Raising a lower bound for paired electrons, a few operators at a time: three Si–H σ bonds and two lone pairs of chlorosilane

Chlorosilane (ClH₃Si, SMILES Cl[SiH3]). Its heavy atoms lie along y. Bond lengths in Å: Si–H3, Si–H4, Si–H5 1.46. We keep 10 electrons in 8 delocalized RHF/6-31G orbitals, named by their main parts, and freeze the other 24. Filled in the mean field: 1 = σ(Si–H3) + σ(Si–H4) + σ(Si–H5), 2 = σ(Si–H3) − σ(Si–H4) + σ(Si–H5) + px(Cl), 3 = σ(Si–H3) − σ(Si–H5) + pz(Cl), 4 = σ(Si–H4) + px(Cl), 5 = σ(Si–H3) − σ(Si–H5) − pz(Cl). Empty: 6 = σ*(Si–H3) + σ*(Si–H4) + σ*(Si–H5), 7 = σ*(Si–H3) − σ*(Si–H4) + σ*(Si–H5), 8 = σ*(Si–H3) − σ*(Si–H5).

We keep only the states in which every orbital is empty or holds a pair (seniority zero), so that each orbital is a pseudospin. Let b_p remove the pair from orbital p, and n_p = b_p†b_p. Operators on different orbitals commute, b_p b_p = 0 and b_p b_p† = 1 − n_p. Then H = Σ ε_p n_p + Σ_(p<q) [V_pq n_p n_q + K_pq (b_p†b_q + b_q†b_p)], where ε is the energy of a pair, V the repulsion of two pairs and K the exchange integral. It is defined by these rounded values, in millihartree, and any others are zero.
ε1 = −6045, ε2 = −5755, ε3 = −5755, ε4 = −5601, ε5 = −5601, ε6 = −4575, ε7 = −4585, ε8 = −4584
V12 = 1164, V13 = 1164, V14 = 915, V15 = 915, V16 = 1426, V17 = 1368, V18 = 1368, V23 = 1094, V24 = 1007, V25 = 1052, V26 = 1221, V27 = 1249, V28 = 1164, V34 = 1052, V35 = 1007, V36 = 1216, V37 = 1167, V38 = 1252, V45 = 1340, V46 = 943, V47 = 1006, V48 = 970, V56 = 940, V57 = 971, V58 = 1007, V67 = 1270, V68 = 1268, V78 = 1267
K12 = 79, K13 = 79, K14 = 30, K15 = 30, K16 = 62, K17 = 40, K18 = 40, K23 = 26, K24 = 104, K25 = 15, K26 = 40, K27 = 58, K28 = 23, K34 = 15, K35 = 104, K36 = 39, K37 = 24, K38 = 59, K45 = 21, K46 = 21, K47 = 31, K48 = 10, K56 = 20, K57 = 10, K58 = 31, K67 = 84, K68 = 83, K78 = 27

E₀ is the lowest energy of this H for 5 pairs. Leaving out states can only raise the energy, so a lower bound for this H is not one for the whole active space. ⟨H⟩ is linear in the moments, the expectation values of normal-ordered products. As H is real, we can take the state to be real, so that a product and its adjoint have the same moment. Minimizing ⟨H⟩ over all values of the moments that meet a chosen set of necessary conditions is a semidefinite program, and gives a lower bound (the moment or sum-of-squares hierarchy, or bootstrap).

The conditions that we impose are:
- Products of occupations have the moments of some probability distribution over determinants with 5 pairs. Any other moment has the box bounds ±0.5.
- The square O†O has ⟨O†O⟩ ≥ 0 for every real combination O of the operators in a chosen basis, so that their moment matrix ⟨A†B⟩ is positive semidefinite. The basis can hold products of b, b† and n on up to two orbitals. The matrix has a block for each change in the number of pairs: b (with nb), b† (with nb†), b†b (with 1, n and nn), bb and b†b†. A moment enters the program when it first appears in H or in a condition, so a larger basis can bring new unknowns. So we test a candidate on the known part of its matrix, leaving out the operators whose products with it are new moments.

This H is small enough to diagonalize, so we do that first. To make a trial state, we take the main kets of the exact lowest state, and optimize and round their amplitudes. This trial state, which we don't normalize, gives an upper bound. Its kets list the orbitals that hold a pair.
ψ = 500|1 2 3 4 5⟩ − 19|1 3 4 5 7⟩ − 19|1 2 4 5 8⟩ − 17|2 3 4 5 6⟩ − 11|1 2 4 5 6⟩ − 11|1 3 4 5 6⟩ − 9|1 2 3 5 7⟩ − 9|2 3 4 5 7⟩ − 9|1 2 3 4 8⟩ − 9|2 3 4 5 8⟩ − 6|1 2 4 5 7⟩ − 6|1 3 4 5 8⟩ − 5|1 2 3 4 6⟩ − 5|1 2 3 5 6⟩ − 2|1 2 3 4 7⟩ − 2|1 2 3 5 8⟩ + |3 4 5 6 7⟩ + |2 4 5 6 8⟩ + |1 4 5 7 8⟩
Its energy is U ≈ −18058.930, and its correlation energy, counted from its first ket, is 11.9. The orbitals hold 2.00, 2.00, 2.00, 2.00, 2.00, 0.00, 0.00 and 0.00 electrons. By the gap we mean U minus the lower bound, and by a gain or loss a rise or fall of the lower bound. We also use E₀ to judge our progress and decide when to stop.

We start with these operators in the basis:
Block b†: b1†, b2†, b3†, b4†, b5†, b6†, b7†, b8†
The bound is then −18243.0.

At each step we look for single operators or small groups that would rule out the current minimizer, and shortlist them, mainly by cheap estimates that use ψ. We try each candidate by solving again, and keep the one that raises the bound most per operator. Those that we show or work through are picked afterwards: the winner, and a sample that favours large gains and violations. Choices are made before rounding, and ties or very near ties are broken arbitrarily. Gains, losses and computed bounds follow from the rounded gaps, so a very small gain or loss shows as zero. Moments, matrix entries, weights and other diagnostics are each rounded from unrounded values, so they can disagree in the last digits, or show as zero when small. Numbers are computed in floating point unless they are called proved. Proved bounds are rounded outwards, and the windows between them come from the printed numbers, as do percentages. By the minimizer we mean the optimal moments, taken near their analytic centre if they aren't unique.

In tables, O combines the new operators, and perhaps some already in the basis, so that its square has a negative average at the minimizer.

Steps 1 to 5, showing only what we keep:
step | gap | add | O | ⟨O†O⟩ | in ψ | gain
1 | 184.1 | n7b6† | n7b6† + 0.4 b7† | −0.24 | 0.16 | 67.2
2 | 116.9 | n6b8† | n6b8† + 0.4 b6† | −0.24 | 0.16 | 70.0
3 | 46.9 | n8b7† | n8b7† + 0.4 b8† | −0.24 | 0.16 | 19.1
4 | 27.75 | n8b6† | n6b8† + n8b6† | −0.20 | 0.008 | 9.07
5 | 18.68 | n6b7† | n6b7† + 0.9 n7b6† | −0.21 | 0.008 | 13.31

The dual solution is a certificate: it writes ⟨H⟩ as the bound plus nonnegative terms, such as weighted squares. A term's slack is its value in ψ, so the slacks add up to the gap and show where the bound, or ψ, falls short. In a tight certificate, an operator's square can therefore have a large weight only if the operator nearly annihilates ψ. A certificate's split into squares isn't unique, so squares that we quote in different places can come from different splits. If a square averages to −v at the minimizer, forcing it up to zero should raise the bound by about kv²/2, where k is its stiffness. A new operator often gains more than that, since it allows other squares too. One extra solve gives the stiffness of every square: 1/k = gᵀ(∇²Φ)⁻¹g, where g is the gradient of that average with respect to the independent moments, and Φ = −μ Σ log det is the interior-point solver's barrier, summed over the blocks and scalar inequalities, at the central path's point with μ = gap/200. These estimates can be a poor guide, so we leave them out of a step's table, or its set of worked examples, if that has an estimate far above the gap.

Step 6. The gap is 5.37. We try 24 candidates, and show 8.
Terms with most slack, taking at most one from each block: the square of n8b7† + 0.58 b3† + 0.45 b1† + 0.3 b2† + … with weight 222 has 3.1.
(a) The minimizer has ⟨n8b3†b7⟩ = 0.0045 (0.000 in ψ; coefficient 0 in ⟨H⟩), ⟨n3n8⟩ = 0.005 and ⟨n7n8⟩ = 0. For O = b7b8 − 0.6 b3b8,
⟨O†O⟩ = ⟨n7n8⟩ + 0.36⟨n3n8⟩ − 1.2⟨n8b3†b7⟩ = 0.0000 + 0.0018 − 0.0054 = −0.0036, against 0.00032 in ψ.
Adding b3b8 and b7b8 would give the enlarged matrix the lowest eigenvalue −0.0026, whose eigenvector's square has stiffness 190000, which suggests a gain of 0.64. They gain 0.63.
(b) The minimizer has ⟨n8b3†b7⟩ = 0.004 (0.000 in ψ; coefficient 0 in ⟨H⟩) and ⟨n7⟩ = 0.0003 (0.0022 in ψ). For A = n7b3† and B = n8b7†,
⟨A†A⟩ = ⟨n7⟩ − ⟨n3n7⟩ = 0
⟨A†B⟩ = ⟨n8b3†b7⟩ = 0.0045, ⟨B†B⟩ = ⟨n8⟩ − ⟨n7n8⟩ = 0.009
So O = A − 0.4B has ⟨O†O⟩ = −0.0022, against 0.00052 in ψ.
Adding n7b3† would bring in 7 new moments, and give eigenvalue −0.0031 and stiffness 180000, so we expect 0.86. It gains 0.57.
(c) The minimizer has ⟨b7†b8⟩ = −0.09 (0.00 in ψ; coefficient 54 in ⟨H⟩, counting every term with this moment), ⟨n7⟩ = 0.00 and ⟨n8⟩ = 0.01. For O = n7b8† + n8b7†,
⟨O†O⟩ = [⟨n7⟩ − ⟨n7n8⟩] + [⟨n8⟩ − ⟨n7n8⟩] + 2⟨b7†b8⟩ = 0.000 + 0.010 − 0.180 = −0.170, against 0.007 in ψ.
Adding n7b8† would bring in 5 new moments, and give eigenvalue −0.10 and stiffness 1400, so we expect 7.0, except that a gain can't exceed the gap. It gains 3.38.
Gains from other candidates: the constant, b3†b8 and b8†b7 → 1.40; the constant and b8†b7 → 0.73; b6†b7 and b6†b8 → 3.33; n7 and b7†b8 → 3.34; b7 and b8 → 3.31.
We keep n7b8†.

Step 7. The gap is 1.993. We try 22 candidates, and show 11.
Terms with most slack: the square of n7b6† − 0.88 n8b6† + 0.86 n6b7† − 0.79 n6b8† + … with weight 57 has 0.8.
(a) The minimizer has ⟨n1n7⟩ = 0.0026 (0.0019 in ψ) and ⟨b1†b7⟩ = −0.023 (−0.018 in ψ; coefficient 80 in ⟨H⟩). For A = n7b1† and B = b7†,
⟨A†A⟩ = ⟨n7⟩ − ⟨n1n7⟩ = 0.00016
⟨A†B⟩ = ⟨b1†b7⟩ = −0.023, ⟨B†B⟩ = 1 − ⟨n7⟩ = 1.00
So O = A + 0.02B has ⟨O†O⟩ = −0.00036, against 0.000008 in ψ.
Adding n7b1† would bring in 6 new moments, and give eigenvalue −0.00060 and stiffness 47000, so we expect 0.008. It gains 0.002.
(b) The minimizer has ⟨b6†b7⟩ = −0.003 (0.002 in ψ; coefficient 168 in ⟨H⟩). For A = n7, B = b7†b6 and C = b7†b2,
⟨A†A⟩ = ⟨n7⟩ = 0.0027
⟨A†B⟩ = ⟨b6†b7⟩ = −0.0030, ⟨B†B⟩ = ⟨n6⟩ − ⟨n6n7⟩ = 0.0035
⟨A†C⟩ = ⟨b2†b7⟩ = −0.043, ⟨B†C⟩ = ⟨b2†b6⟩ − ⟨n7b2†b6⟩ = −0.028, ⟨C†C⟩ = ⟨n2⟩ − ⟨n2n7⟩ = 1.00
So O = A + 0.8B + 0.06C has ⟨O†O⟩ = −0.0041, against 0.0037 in ψ.
Adding b7†b2, b7†b6 and n7 would give eigenvalue −0.0025 and stiffness 170000, so we expect 0.53. They gain 0.236.
Gains from other candidates: n6, b6†b7 and b6†b8 → 0.166; b7†b1, b7†b6 and n7 → 0.177; b2, b6 and b7 → 0.130; n6b1† → 0.041; n8b1† → 0.001; n6b3† → 0.001; n6b4† → 0.004; n8b5† → 0.004; b1†b6†, b6†b7† and b6†b8† → 0.041.
We keep b7†b2, b7†b6 and n7. To see why n7 and b7†b2 go together, note that n7|1 3 4 5 7⟩ = b7†b2|1 2 3 4 5⟩. These kets have amplitudes −19 and 500 in ψ, so they cancel in n7 + 0.038 b7†b2. Its square averages to 0.00081 in ψ, against 0.0022 for n7 alone. The new certificate has b7†b2 in the square of b7†b6 + 0.95 n7 + 0.06 b7†b2, with weight 70.

Step 8. The gap is 1.757. We try 29 candidates, and show 9.
Slack in each block or other part of the certificate, leaving out any that rounds to zero: determinants 0.12, b†b 0.33, b† 1.31.
(a) The minimizer has ⟨n1n7⟩ = 0.0005 (0.0019 in ψ) and ⟨n7⟩ = 0.0031 (0.0022 in ψ). For A = b1†b7†, B = b6†b7† and C = b7†b8†,
⟨A†A⟩ = 1 − ⟨n1⟩ − ⟨n7⟩ + ⟨n1n7⟩ = 0.0000
⟨A†B⟩ = ⟨b1†b6⟩ − ⟨n7b1†b6⟩ = −0.038, ⟨B†B⟩ = 1 − ⟨n6⟩ − ⟨n7⟩ + ⟨n6n7⟩ = 0.99
⟨A†C⟩ = ⟨b1†b8⟩ − ⟨n7b1†b8⟩ = −0.023, ⟨B†C⟩ = ⟨b6†b8⟩ − ⟨n7b6†b8⟩ = 0.00, ⟨C†C⟩ = 1 − ⟨n7⟩ − ⟨n8⟩ + ⟨n7n8⟩ = 1.00
So O = A + 0.04B + 0.02C has ⟨O†O⟩ = −0.0020, against 0.00004 in ψ.
Adding b1†b7†, b6†b7† and b7†b8† would give eigenvalue −0.0020 and stiffness 110000, so we expect 0.22. They gain 0.087.
(b) The minimizer has ⟨b6†b8⟩ = −0.003 (0.002 in ψ; coefficient 166 in ⟨H⟩) and ⟨b7†b8⟩ = −0.0014 (0.0014 in ψ; coefficient 54 in ⟨H⟩). For A = b7†b8, B = b7†b6, C = n7 and D = b7†b2,
⟨A†A⟩ = ⟨n8⟩ − ⟨n7n8⟩ = 0.0013
⟨A†B⟩ = ⟨b6†b8⟩ − ⟨n7b6†b8⟩ = −0.0016, ⟨B†B⟩ = ⟨n6⟩ − ⟨n6n7⟩ = 0.0019
⟨A†C⟩ = ⟨b7†b8⟩ = −0.0014, ⟨B†C⟩ = ⟨b6†b7⟩ = −0.0005, ⟨C†C⟩ = ⟨n7⟩ = 0.0031
⟨A†D⟩ = ⟨b2†b8⟩ − ⟨n7b2†b8⟩ = −0.015, ⟨B†D⟩ = ⟨b2†b6⟩ − ⟨n7b2†b6⟩ = −0.024, ⟨C†D⟩ = ⟨b2†b7⟩ = −0.039, ⟨D†D⟩ = ⟨n2⟩ − ⟨n2n7⟩ = 1.00
So O = A + 0.9B + 0.8C + 0.1D has ⟨O†O⟩ = −0.0046, against 0.012 in ψ.
Adding b7†b8 would give eigenvalue −0.0023 and stiffness 110000, so we expect 0.29. It gains 0.180.
Gains from other candidates: n7n8 → 0.031; n1b2† and n2b1† → 0.066; n6b1† → 0.009; n7b1† → 0.087; n8b1† → 0.002; n8b2† → 0.011; n7b5† → 0.005.
We keep b7†b8. The new certificate has b7†b8 in the square of b7†b6 + 0.86 n7 + 0.43 b7†b8 + 0.06 b7†b2, with weight 93, and its cross terms with b7†b8 supply 79 of the coefficient 166 of ⟨b6†b8⟩ in ⟨H⟩.

Step 9. The gap is 1.577. We try 32 candidates, and show 10.
The off-diagonal moments that lower the minimizer's energy most, relative to ψ, are ⟨b6†b8⟩ = −0.002 (0.002 in ψ; coefficient 166 in ⟨H⟩), ⟨b1†b6⟩ = −0.039 (−0.034 in ψ; coefficient 124 in ⟨H⟩), ⟨b3†b8⟩ = −0.043 (−0.038 in ψ; coefficient 118 in ⟨H⟩) and ⟨b1†b7⟩ = −0.024 (−0.018 in ψ; coefficient 80 in ⟨H⟩).
The minimizer has ⟨n1n7⟩ = 0.0004 (0.0019 in ψ). For A = b1†b7†, B = b6†b7† and C = b7†b8†,
⟨A†A⟩ = 1 − ⟨n1⟩ − ⟨n7⟩ + ⟨n1n7⟩ = 0.0005
⟨A†B⟩ = ⟨b1†b6⟩ − ⟨n7b1†b6⟩ = −0.039, ⟨B†B⟩ = 1 − ⟨n6⟩ − ⟨n7⟩ + ⟨n6n7⟩ = 0.99
⟨A†C⟩ = ⟨b1†b8⟩ − ⟨n7b1†b8⟩ = −0.024, ⟨B†C⟩ = ⟨b6†b8⟩ − ⟨n7b6†b8⟩ = 0.00, ⟨C†C⟩ = 1 − ⟨n7⟩ − ⟨n8⟩ + ⟨n7n8⟩ = 1.00
So O = A + 0.04B + 0.02C has ⟨O†O⟩ = −0.0016, against 0.00004 in ψ.
Adding b1†b7†, b6†b7† and b7†b8† would give eigenvalue −0.0017 and stiffness 130000, so we expect 0.19. They gain 0.091.
Other candidates:
add | lowest eigenvector of the enlarged matrix | eigenvalue −v | eigenvector's square in ψ | k | kv²/2 | gain
b7†b1 | 0.7 b7†b6 + 0.7 b7†b8 + 0.1 n7 + 0.05 b7†b1 | −0.0013 | 0.0033 | 130000 | 0.11 | 0.173
b7†b3 | 0.9 b7†b8 + 0.5 b7†b6 − 0.05 n7 + 0.05 b7†b3 | −0.0019 | 0.0019 | 75000 | 0.14 | 0.111
b7†b5 | 0.9 b7†b8 + 0.4 b7†b6 − 0.4 n7 + 0.018 b7†b5 | −0.00020 | 0.0018 | 57000 | 0.001 | 0.004
n7n8 | 0.6 b7†b8 + 0.6 n7n8 + 0.5 b7†b6 − 0.2 n7 + … | −0.00029 | 0.0017 | 74000 | 0.003 | 0.007
b3, b6, b8 | 0.8 b8 + 0.5 b6 + 0.05 b3 | −0.0020 | 0.0021 | 78000 | 0.16 | 0.050
n1b2†, n2b1† | 0.7 n1b2† − 0.6 n2b1† + 0.4 b2† − 0.3 b1† | −0.0021 | 0.00060 | 47000 | 0.10 | 0.062
n7b1† | 0.8 b1† − 0.5 n7b1† + 0.03 b6† + … | −0.0010 | 0.00006 | 330000 | 0.17 | 0.091
n6b5† | 0.9 n6b5† + 0.5 b5† + … | −0.00021 | 0.000007 | 380000 | 0.008 | 0.004
n7b5† | 0.9 b5† − 0.5 n7b5† + … | −0.00029 | 0.000003 | 2700000 | 0.11 | 0.004
We keep b7†b1. Note that b7†b6|2 3 4 5 6⟩ = b7†b1|1 2 3 4 5⟩. These kets have amplitudes −17 and 500 in ψ, so they cancel in b7†b6 + 0.034 b7†b1. Its square averages to 0.0012 in ψ, against 0.0023 for b7†b6 alone. The new certificate has b7†b1 in the square of b7†b6 + 0.75 n7 + 0.49 b7†b8 + 0.04 b7†b1 + …, with weight 99.

Step 10. The gap is 1.404. We try 29 candidates, and show 9.
Terms with most slack: the square of b3† + 0.92 b1† + 0.71 b2† + 0.57 n8b6† + … with weight 135 has 0.41; the square of b7†b6 + 0.77 n7 + 0.47 b7†b8 + 0.04 b7†b1 + … with weight 100 has 0.40.
(a) The minimizer has ⟨n7b1†b2⟩ = −0.5 (0.00 in ψ; coefficient 0 in ⟨H⟩), ⟨n1⟩ = 1.00, ⟨n2⟩ = 1.00, ⟨n7⟩ = 0.00, ⟨n1n7⟩ = 0.00, ⟨n2n7⟩ = 0.00 and ⟨b1†b2⟩ = 0.00. For O = b1†b7† − b2†b7†,
⟨O†O⟩ = [1 − ⟨n1⟩ − ⟨n7⟩ + ⟨n1n7⟩] + [1 − ⟨n2⟩ − ⟨n7⟩ + ⟨n2n7⟩] − 2[⟨b1†b2⟩ − ⟨n7b1†b2⟩] = 0.00 + 0.00 − 1.00 = −1.00, against less than 0.01 in ψ.
Adding b1†b7† and b2†b7† would give eigenvalue −0.50 and stiffness 20, so we expect 2.5, except that a gain can't exceed the gap. They gain 0.254.
(b) For O = b2† + n7b1†,
⟨O†O⟩ = [1 − ⟨n2⟩] + [⟨n7⟩ − ⟨n1n7⟩] + 2⟨n7b1†b2⟩ = 0.00 + 0.00 − 1.00 = −1.00, against less than 0.01 in ψ.
Adding n7b1† would bring in 5 new moments, and give eigenvalue −0.50 and stiffness 20, so we expect 2.5, except that a gain can't exceed the gap. It gains 0.261.
(c) The minimizer has ⟨n1n2⟩ = 1.00 and ⟨n1n2n7⟩ = 0.00. For O = n7b2† + 0.7 n2b1† + 0.7 n7b1†,
⟨O†O⟩ = [⟨n7⟩ − ⟨n2n7⟩] + 0.49[⟨n2⟩ − ⟨n1n2⟩] + 0.49[⟨n7⟩ − ⟨n1n7⟩] + 2.8⟨n7b1†b2⟩ + 0.98[⟨n2n7⟩ − ⟨n1n2n7⟩] = 0.00 + 0.00 + 0.00 − 1.40 + 0.00 = −1.40, against less than 0.01 in ψ.
Adding n2b1†, n7b1† and n7b2† would bring in 22 new moments, and give eigenvalue −0.92 and stiffness 5.9, so we expect 2.5, except that a gain can't exceed the gap. They gain 0.270, and separately they gain 0.006, 0.261 and 0.256.
Gains from other candidates: b1†b2 → 0.252; b1†b7 and b2†b7 → 0.253; b2†b1 → 0.253; n7b1 and n7b2 → 0.253; n7b1† and n7b2† → 0.264; n7b2† → 0.256.
We keep n7b1†. Note that n7b1†|2 3 4 5 7⟩ = b7†|1 2 3 4 5⟩. These kets have amplitudes −9 and 500 in ψ, so they cancel in n7b1† + 0.018 b7†. Its square averages to 0.0000039 in ψ, against 0.00033 for n7b1† alone. The new certificate has n7b1† in the square of n7b1† − 0.51 b1† + 0.04 n7b6† + 0.01 b7† + …, with weight 2882, and its cross terms with n7b1† supply 59 of the coefficient 80 of ⟨b1†b7⟩ in ⟨H⟩.

Step 11. The gap is 1.143. We try 29 candidates, and show 10.
(a) The minimizer has ⟨n6⟩ = 0.0034 (0.0023 in ψ). For A = b1†, B = n6b1† and C = b8†,
⟨A†A⟩ = 1 − ⟨n1⟩ = 0.00217
⟨A†B⟩ = ⟨n6⟩ − ⟨n1n6⟩ = 0.00209, ⟨B†B⟩ = ⟨n6⟩ − ⟨n1n6⟩ = 0.00209
⟨A†C⟩ = ⟨b1†b8⟩ = −0.022, ⟨B†C⟩ = ⟨n6b1†b8⟩ = 0, ⟨C†C⟩ = 1 − ⟨n8⟩ = 1.00
So O = A − 0.9B + 0.02C has ⟨O†O⟩ = −0.00038, against 0.00034 in ψ.
Adding n6b1† would bring in 5 new moments, and give eigenvalue −0.00058 and stiffness 1100000, so we expect 0.19. It gains 0.077.
(b) The minimizer has ⟨b6†b8⟩ = −0.0010 (0.0019 in ψ; coefficient 166 in ⟨H⟩). For A = b7†b8, B = b7†b6, C = b7†b3 and D = b7†b1,
⟨A†A⟩ = ⟨n8⟩ − ⟨n7n8⟩ = 0.0024
⟨A†B⟩ = ⟨b6†b8⟩ − ⟨n7b6†b8⟩ = −0.0004, ⟨B†B⟩ = ⟨n6⟩ − ⟨n6n7⟩ = 0.0030
⟨A†C⟩ = ⟨b3†b8⟩ − ⟨n7b3†b8⟩ = −0.043, ⟨B†C⟩ = ⟨b3†b6⟩ − ⟨n7b3†b6⟩ = −0.027, ⟨C†C⟩ = ⟨n3⟩ − ⟨n3n7⟩ = 0.99
⟨A†D⟩ = ⟨b1†b8⟩ − ⟨n7b1†b8⟩ = −0.022, ⟨B†D⟩ = ⟨b1†b6⟩ − ⟨n7b1†b6⟩ = −0.035, ⟨C†D⟩ = ⟨b1†b3⟩ − ⟨n7b1†b3⟩ = 0.00, ⟨D†D⟩ = ⟨n1⟩ − ⟨n1n7⟩ = 1.00
So O = A + 0.8B + 0.06C + 0.05D has ⟨O†O⟩ = −0.0030, against 0.0017 in ψ.
Adding b7†b3 would bring in the new moment ⟨n7b2†b3⟩, and give eigenvalue −0.0018 and stiffness 98000, so we expect 0.16. It gains 0.133.
Gains from other candidates: n8 → 0.005; n1b2† → 0.008; n1b3† and n3b1† → 0.075; n3b1† → 0.066; n8b1† → 0.083; b1†b6†, b6†b7† and b6†b8† → 0.076; b1†b8†, b6†b8† and b7†b8† → 0.083; b3†b6† and b6†b8† → 0.063.
We keep b7†b3. Note that b7†b8|1 2 4 5 8⟩ = b7†b3|1 2 3 4 5⟩. These kets have amplitudes −19 and 500 in ψ, so they cancel in b7†b8 + 0.038 b7†b3. Its square averages to 0.00081 in ψ, against 0.0022 for b7†b8 alone. The new certificate has b7†b3 in the square of b7†b6 + 0.84 b7†b8 + 0.51 n7 + 0.05 b7†b3 + …, with weight 93.

Step 12. The gap is 1.010. We try 29 candidates, and show 8.
Slack by part: box bounds 0.14, determinants 0.19, b†b 0.24, b† 0.44.
Terms with most slack: the square of b3† + 0.99 b2† + 0.73 b5† + 0.68 b4† + … with weight 90 has 0.29; the square of b7†b6 + 0.7 n7 + 0.58 b7†b8 + 0.06 b7†b1 + … with weight 129 has 0.21; 0.29(0.5 + ⟨n7b2†b3⟩) has 0.14.
(a) The minimizer has ⟨n7b2†b3⟩ = −0.5 (0.00 in ψ; coefficient 0 in ⟨H⟩), ⟨n3⟩ = 1.00, ⟨n7⟩ = 0.00 and ⟨n2n7⟩ = 0.00. For O = b3† + n7b2†,
⟨O†O⟩ = [1 − ⟨n3⟩] + [⟨n7⟩ − ⟨n2n7⟩] + 2⟨n7b2†b3⟩ = 0.00 + 0.00 − 1.00 = −1.00, against less than 0.01 in ψ.
Adding n7b2† would bring in 4 new moments. It gains 0.317.
(b) The minimizer has ⟨n2⟩ = 1.00 and ⟨n3n7⟩ = 0.00. For O = b2† + n7b3†,
⟨O†O⟩ = [1 − ⟨n2⟩] + [⟨n7⟩ − ⟨n3n7⟩] + 2⟨n7b2†b3⟩ = 0.00 + 0.00 − 1.00 = −1.00, against less than 0.01 in ψ.
Adding n7b3† would bring in 4 new moments. It gains 0.329.
(c) The minimizer has ⟨b2†b3⟩ = 0.00. For O = b2†b7† − b3†b7†,
⟨O†O⟩ = [1 − ⟨n2⟩ − ⟨n7⟩ + ⟨n2n7⟩] + [1 − ⟨n3⟩ − ⟨n7⟩ + ⟨n3n7⟩] − 2[⟨b2†b3⟩ − ⟨n7b2†b3⟩] = 0.00 + 0.00 − 1.00 = −1.00, against less than 0.01 in ψ.
Adding b2†b7† and b3†b7† gains 0.317.
Gains from other candidates: b2†b3 → 0.315; b2†b7 and b3†b7 → 0.317; b3†b2 → 0.314; n7b2 and n7b3 → 0.315; n2b3†, n7b2† and n7b3† → 0.330.
We keep n7b3†. The new certificate has n7b3† in the square of n7b3† − 0.48 b3† + 0.06 n7b1† + 0.007 b7† + …, with weight 2408, and its cross terms with n7b3† supply 32 of the coefficient 48 of ⟨b3†b7⟩ in ⟨H⟩.

Step 13. The gap is 0.681. We try 30 candidates, and show 8.
Slack by part: determinants 0.05, b†b 0.22, b† 0.41.
Terms with most slack: the square of b2† + 0.88 b5† + 0.78 b4† + 0.74 n7b8† + … with weight 67 has 0.23; the square of b7†b6 + 0.75 n7 + 0.71 b7†b8 + 0.06 b7†b1 + … with weight 149 has 0.21.
add | eigenvector | −v | in ψ | k | kv²/2 | gain
b6†b3, b6†b8 | 0.9 b6†b8 + 0.3 n7 − 0.1 b7†b6 + 0.04 b6†b3 | −0.0011 | 0.00084 | 280000 | 0.17 | 0.101
b6†b3, b6†b8, n6n7 | 0.8 b6†b8 + 0.5 n6n7 + 0.2 n7 − 0.07 b7†b6 + … | −0.0017 | 0.00063 | 170000 | 0.25 | 0.168
n2n7 | 0.7 n7 − 0.7 n2n7 + 0.03 b7†b2 | −0.000085 | 0.0000062 | 460000 | 0.002 | 0.001
n7b6, n7b8 | 0.7 n7b8 + 0.7 n7b6 | −0.0011 | <0.00001 | 210000 | 0.13 | 0.096
n1b3†, n3b1† | 0.7 n3b1† − 0.6 n1b3† + 0.4 b1† − 0.3 b3† + … | −0.0017 | 0.00050 | 47000 | 0.068 | 0.028
n6b3† | 0.8 b3† − 0.5 n6b3† + 0.03 b8† + … | −0.00076 | 0.000009 | 210000 | 0.061 | 0.040
n7b4† | 0.9 b4† − 0.5 n7b4† + … | −0.00013 | 0.000013 | 900000 | 0.008 | 0.007
b6b7, b7b8 | 0.7 b7b8 + 0.7 b6b7 | −0.0011 | <0.00001 | 210000 | 0.13 | 0.096
We keep b6†b3, b6†b8 and n6n7. Note that b6†b8|1 2 4 5 8⟩ = b6†b3|1 2 3 4 5⟩. These kets have amplitudes −19 and 500 in ψ, so they cancel in b6†b8 + 0.038 b6†b3. Its square averages to 0.00080 in ψ, against 0.0022 for b6†b8 alone. The new certificate has b6†b3 in the square of n6n7 + 0.59 b6†b8 + 0.023 b6†b3, with weight 156.

Step 14. The gap is 0.513. We try 30 candidates, and show 8.
add | eigenvector | −v | in ψ | k | kv²/2 | gain
b2†b3 | 0.7 b2†b3 + 0.7 b7†b6 + … | −0.12 | 0.003 | 0.14 | 0.001 | 0.000
n3n7 | 0.7 b7†b6 − 0.7 n3n7 + … | −0.18 | <0.001 | 0.064 | 0.001 | 0.000
n1b3†, n3b1† | 0.6 n3b1† − 0.6 n1b3† + 0.4 b1† − 0.3 b3† + … | −0.0018 | 0.00051 | 59000 | 0.10 | 0.045
n8b1† | 0.8 b1† − 0.5 n8b1† + 0.2 n7b1† + 0.03 b6† + … | −0.00077 | 0.000006 | 420000 | 0.12 | 0.068
n8b2† | 0.8 n8b2† + 0.5 b2† + 0.04 n8b7† + … | −0.00025 | 0.000012 | 210000 | 0.007 | 0.007
n3b7† | 0.7 n7b6† − 0.5 n3b7† + 0.5 b7† + 0.08 b6† + … | −0.14 | 0.013 | 0.091 | 0.001 | 0.002
n7b4† | 0.9 b4† − 0.5 n7b4† + … | −0.00013 | 0.000012 | 790000 | 0.007 | 0.007
b1†b8†, b6†b8†, b7†b8† | b1†b8† + 0.03 b6†b8† + 0.019 b7†b8† | −0.0012 | <0.00001 | 170000 | 0.12 | 0.068
We keep n8b1†.

Step 15. The gap is 0.445. We try 30 candidates, and show 7.
Slack by part: determinants 0.098, b†b 0.227, b† 0.120.
Terms with most slack: the square of b7†b6 + 0.77 n7 − 0.52 n6n7 + 0.48 b7†b8 + … with weight 135 has 0.16; the square of b1† + 0.66 b4† + 0.62 b5† + 0.58 b2† + … with weight 632 has 0.08.
add | eigenvector | −v | in ψ | k | kv²/2 | gain
b1†b3 | 0.7 b7†b6 − 0.7 b1†b3 − 0.04 n7 + … | −0.014 | 0.0010 | 0.041 | <0.001 | 0.000
n3n7 | 0.7 b7†b6 − 0.7 n3n7 + … | −0.13 | <0.001 | 0.047 | <0.001 | 0.000
n2b1† | 0.6 n7b1† + 0.6 n2b1† − 0.6 b2† − 0.1 n8b1† + … | −0.00034 | 0.000040 | 460000 | 0.027 | 0.007
n1b3†, n3b1† | 0.6 n3b1† − 0.5 n1b3† + 0.5 n8b1† − 0.3 b3† + … | −0.00077 | 0.00014 | 110000 | 0.033 | 0.013
n6b1† | 0.7 b1† − 0.6 n6b1† + 0.4 n8b1† + 0.3 n7b1† + … | −0.00072 | 0.000028 | 930000 | 0.24 | 0.133
n3b6† | 0.7 n6b7† − 0.5 n3b6† + 0.5 b6† + 0.06 b7† + … | −0.10 | 0.008 | 0.073 | <0.001 | 0.002
b1†b6†, b6†b7†, b6†b8† | b1†b6† + 0.022 b6†b8† + 0.02 b6†b7† | −0.00087 | 0.000022 | 630000 | 0.24 | 0.133
We keep n6b1†.

Step 16. The gap is 0.312. We try 30 candidates, and show 11.
Terms with most slack: the square of b7†b6 + 0.74 n7 + 0.57 b7†b8 − 0.49 n6n7 + … with weight 124 has 0.15; the square of b4† + 0.9 b5† + 0.9 b3† + 0.9 b2† + … with weight 358 has 0.06.
(a) The minimizer has ⟨n3b6†b7⟩ = 0.18 (0.00 in ψ; coefficient 0 in ⟨H⟩), ⟨n3⟩ = 1.00, ⟨n7⟩ = 0.00, ⟨n3n7⟩ = 0.00, ⟨n6n7⟩ = 0.00 and ⟨b6†b7⟩ = 0.00. For O = n7b6† − 0.7 n3b7† + 0.6 b7†,
⟨O†O⟩ = [⟨n7⟩ − ⟨n6n7⟩] + 0.49[⟨n3⟩ − ⟨n3n7⟩] + 0.36[1 − ⟨n7⟩] − 1.4⟨n3b6†b7⟩ + 1.2⟨b6†b7⟩ − 0.84[⟨n3⟩ − ⟨n3n7⟩] = 0.00 + 0.49 + 0.36 − 0.25 + 0.00 − 0.84 = −0.24, against 0.013 in ψ.
Adding n3b7† would bring in 9 new moments, and give eigenvalue −0.14 and stiffness 0.042, so we expect less than 0.001. It gains 0.000. The new minimizer satisfies this square mainly by moving ⟨n3b6†b7⟩ from 0.18 to 0.00.
(b) For A = n7b3†, B = n6b3†, C = b6† and D = b7†,
⟨A†A⟩ = ⟨n7⟩ − ⟨n3n7⟩ = 0.000173
⟨A†B⟩ = ⟨n6n7⟩ − ⟨n3n6n7⟩ = 0.000173, ⟨B†B⟩ = ⟨n6⟩ − ⟨n3n6⟩ = 0.00064
⟨A†C⟩ = ⟨n7b3†b6⟩ = −0.0001, ⟨B†C⟩ = ⟨b3†b6⟩ = −0.0217, ⟨C†C⟩ = 1 − ⟨n6⟩ = 1.00
⟨A†D⟩ = ⟨b3†b7⟩ = −0.0130, ⟨B†D⟩ = ⟨n6b3†b7⟩ = −0.0001, ⟨C†D⟩ = ⟨b6†b7⟩ = 0.00, ⟨D†D⟩ = 1 − ⟨n7⟩ = 1.00
So O = A − 0.6B − 0.01C + 0.01D has ⟨O†O⟩ = −0.00012, against 0.000019 in ψ.
Adding n6b3† would bring in 5 new moments, and give eigenvalue −0.00017 and stiffness 670000, so we expect 0.010. It gains 0.022.
Gains from other candidates: b1†b3 → 0.000; b2†b8 → 0.000; b3†b8 → 0.000; b6†b7 → 0.020; b7†b5 → 0.020; n3n7 → 0.019; n7b6 and n7b8 → 0.025; n6b4† → 0.005; b6b7 and b7b8 → 0.025.
We keep n6b3†.

Step 17. The gap is 0.290. We try 30 candidates, and show 6.
Slack by part: determinants 0.021, b†b 0.179, b† 0.090.
add | eigenvector | −v | in ψ | k | kv²/2 | gain
b6†b7 | 0.6 n6n7 + 0.6 b6†b8 + 0.4 n7 − 0.3 b6†b7 + … | −0.00011 | 0.00019 | 1200000 | 0.007 | 0.013
b7†b5 | 0.8 b7†b8 + 0.4 b7†b6 − 0.4 n7 + 0.019 b7†b5 + … | −0.00030 | 0.000033 | 880000 | 0.040 | 0.022
n3n7 | 0.7 n3n7 − 0.7 b7†b6 − 0.03 n7 + … | −0.015 | 0.0003 | 0.026 | <0.001 | 0.000
n7b6, n7b8 | 0.8 n7b8 + 0.7 n7b6 | −0.00021 | 0.000004 | 1300000 | 0.029 | 0.021
n6b4† | 0.9 n6b4† + 0.5 b4† + … | −0.00017 | 0.000018 | 240000 | 0.003 | 0.003
b6b7, b7b8 | 0.8 b7b8 + 0.7 b6b7 | −0.00021 | 0.000004 | 1300000 | 0.029 | 0.021
We keep b7†b5. The new certificate has b7†b5 in the square of b7†b8 + 0.61 n6n7 + 0.61 b7†b6 + 0.023 b7†b5 + …, with weight 47.

Step 18. The gap is 0.268. We try 29 candidates, and show 8.
(a) The minimizer has ⟨n7b2†b5⟩ = −0.40 (0.00 in ψ; coefficient 0 in ⟨H⟩), ⟨n5⟩ = 1.00, ⟨n7⟩ = 0.00 and ⟨n2n5⟩ = 1.00. For O = b2†b5 + n7,
⟨O†O⟩ = [⟨n5⟩ − ⟨n2n5⟩] + ⟨n7⟩ + 2⟨n7b2†b5⟩ = 0.00 + 0.00 − 0.80 = −0.80, against 0.005 in ψ.
Adding b2†b5 would bring in 8 new moments, and give eigenvalue −0.40 and stiffness 1.0, so we expect 0.080. It gains 0.060.
(b) The minimizer has ⟨n2n7⟩ = 0.00. For O = b5† + n7b2†,
⟨O†O⟩ = [1 − ⟨n5⟩] + [⟨n7⟩ − ⟨n2n7⟩] + 2⟨n7b2†b5⟩ = 0.00 + 0.00 − 0.80 = −0.80, against 0.002 in ψ.
Adding n7b2† would bring in 6 new moments, and give eigenvalue −0.40 and stiffness 1.0, so we expect 0.080. It gains 0.070.
(c) The minimizer has ⟨n2⟩ = 1.00. For O = b5†b2 + n7,
⟨O†O⟩ = [⟨n2⟩ − ⟨n2n5⟩] + ⟨n7⟩ + 2⟨n7b2†b5⟩ = 0.00 + 0.00 − 0.80 = −0.80, against 0.003 in ψ.
Adding b5†b2 would bring in 8 new moments, and give eigenvalue −0.40 and stiffness 1.0, so we expect 0.080. It gains 0.060.
Gains from other candidates: b2†b7 and b5†b7 → 0.060; n7b2 and n7b5 → 0.060; n2b5†, n7b2† and n7b5† → 0.071; n7b5† → 0.061; b2†b7† and b5†b7† → 0.060.
We keep n7b2†.

Step 19. The gap is 0.198. We try 31 candidates, and show 8.
Slack by part: determinants 0.018, b†b 0.101, b† 0.079.
Terms with most slack: the square of b7†b6 + 0.7 n7 + 0.52 b7†b8 − 0.48 n6n7 + … with weight 123 has 0.08; the square of b1† + 0.81 b4† + 0.46 b5† + 0.45 n7b3† + … with weight 621 has 0.041.
add | eigenvector | −v | in ψ | k | kv²/2 | gain
b6†b7, n3n6 | 0.7 b6†b7 − 0.7 n3n6 + … | −0.014 | 0.0003 | 0.019 | <0.001 | 0.012
b7†b4 | 0.8 n7 + 0.5 b7†b6 − 0.1 n6n7 + 0.022 b7†b4 + … | −0.00038 | 0.000074 | 1100000 | 0.079 | 0.046
n3n7 | 0.7 b7†b6 − 0.7 n3n7 + … | −0.014 | 0.0003 | 0.019 | <0.001 | 0.000
n2b3† | 0.7 n7b3† + 0.5 n2b3† − 0.4 b2† + 0.2 n6b3† + … | −0.00011 | 0.000015 | 860000 | 0.005 | 0.001
n8b2† | 0.7 n7b2† − 0.6 n8b2† + 0.4 b2† + 0.04 b7† + … | −0.00014 | 0.000007 | 470000 | 0.005 | 0.001
b6b7, b7b8 | 0.7 b6b7 + 0.7 b7b8 | −0.00018 | 0.000004 | 1000000 | 0.016 | 0.020
b2†b6†, b3†b6†, b6†b7† | b2†b6† − 0.3 b3†b6† + 0.03 b6†b7† | −0.00023 | 0.000004 | 1400000 | 0.037 | 0.019
b2†b6†, b6†b7† | b2†b6† + 0.04 b6†b7† | −0.000092 | 0.00014 | 1500000 | 0.006 | 0.005
We keep b7†b4.

At step 7 we also tried adding many operators at once and pruning them, but got no better small group. With 23 operators added, the bound is −18059.082 and the gap is 0.152. We stop here to keep the program small.

Gains from completing one block: b†b → 0.104; b → 0.103; b† → 0.088; bb → 0.072; b†b† → 0.070.
Putting every allowed operator into the basis would leave a gap of 0.048.

The sum-of-squares certificate for the conditions that we chose, rounded to rational numbers and verified in exact arithmetic, proves E₀ ≥ −18059.083. These are some of its main squares:
weight | operator | slack
2496 | n7b2† − 0.49 b2† + 0.06 n7b1† − 0.03 b1† + … | 0.009
1810 | b1† − 0.38 n7b1† + 0.34 n7b3† − 0.31 n6b1† + … | 0.019
1365 | b4† + 0.08 b2† + … | 0.009
1332 | b5† + 0.08 b3† + … | 0.007
1228 | b3† − 0.49 n7b1† − 0.44 n7b3† − 0.37 n6b1† + … | 0.008
149 | b7†b6 + 0.54 b7†b8 + 0.49 n7 + 0.06 b6†b8 + … | 0.017

With the trial state, we have proved −18059.083 ≤ E₀ ≤ −18058.930, a window of 0.153, or 1.3% of ψ's correlation energy. Our earlier diagonalization gave E₀ ≈ −18058.978, so the lower bound is off by 0.105 and the upper by 0.048.